Barta's bound for the XXZ model on a 10-site fragment of the triangular lattice

For 10 spins 1/2, H = Σ (−SᵢˣSⱼˣ − SᵢʸSⱼʸ − 0.5 SᵢᶻSⱼᶻ) over 13 bonds: 1–2, 1–3, 2–3, 3–4, 3–5, 4–5, 5–6, 6–7, 6–8, 7–8, 8–9, 8–10, 9–10. Bound the lowest energy E with total Sᶻ = 0, and the step from E to the lowest energy with Sᶻ = 1.

Bounds are rounded outwards (lower ones down, upper ones up) unless marked “about”, and the stars' minima are rounded down. Errors and the step's range come from the printed bounds.

Every exchange element is −1/2, though the graph has odd loops, so E ≥ min Hψ/ψ for any ψ > 0 on the 252 configurations with 5 spins down. If a counts antiparallel bonds, ψ = 1 has Hψ/ψ = −1.625 − 0.25a. As a is at most 9 and averages 13×2×5×5/(10×9) = 65/9, −3.875 ≤ E ≤ −3.430.

Take ψ = tᵃ with t = 1.1. Exchanging an antiparallel bond's spins adds −½t^(the change in a) to the diagonal energy. The worst configuration at each a:
a | configurations | down spins of the worst | Hψ/ψ
9 | 70 | {1,3,5,7,9} | 0.625 − ½(7 + 2t⁻¹) ≥ −3.785
8 | 60 | {1,3,5,6,9} | 0.375 − ½(3t + 5) ≥ −3.775
7 | 44 | {1,4,6,7,8} | 0.125 − ½(3t² + 3 + t⁻¹) ≥ −3.645
6 | 36 | {1,3,5,6,7} | −0.125 − ½(t³ + t² + t + 3) ≥ −3.446
5 | 24 | {1,2,6,7,8} | −0.375 − ½(t⁴ + 4t²) ≥ −3.528
4 | 16 | {3…7} | −0.625 − ½(t³ + 3t²) ≥ −3.106
1 | 2 | {1…5} | −1.375 − ½(t⁴) ≥ −2.108
So E ≥ −3.785. Raising t worsens the row a = 8, and lowering it a = 9. Numerically, those values of a hold 33% and 45% of the true state's weight.

For comparison, a star of d bonds with Sᶻ = m has its lowest level at −Δ/4 − ½√((d+1)²/4 + (Δ² − 1)m²) if |m| ≤ (d − 1)/2, where Δ = −0.5 is the zz coupling. Its polarized states, at Δd/4, lie higher. H is half the sum of the stars of 2, 3 and 4 bonds around every site, with the minima 0.125 − ½√(1.5² − 0.75×0.5²), 0.125 − 4/4 and 0.125 − ½√(2.5² − 0.75×0.5²), so E ≥ ½(−6×0.594 − 2×0.875 − 2×1.107) = −3.764.

The eigenvector certifies −3.57673 ≤ E ≤ −3.57672. Barta's and Rayleigh's bounds, each optimized, with parameters counted after symmetry and errors relative to that upper end:
  tᵃ (1 parameter): −3.781 (5.7%) and −3.529 (1.3%)
  a factor per bond (6 parameters): −3.661 (2.4%) and −3.552 (0.69%)
  + pairs at distance 2 (10 parameters): −3.589 (0.34%) and −3.57650 (0.0062%)
  + all pairs (13 parameters): −3.5815 (0.13%) and −3.57653 (0.0053%)
Rayleigh's best t is about 1.173, and at its unrounded value Barta's bound is about −4.1.

With 4 spins down, such functions give [−3.523, −3.50657]. So by them alone the step lies between −3.523 + 3.57653 = 0.05353 and −3.50657 + 3.5815 = 0.07493. That sector's eigenvector certifies [−3.50682, −3.50681], and the two eigenvectors narrow the difference to [0.0699, 0.06992].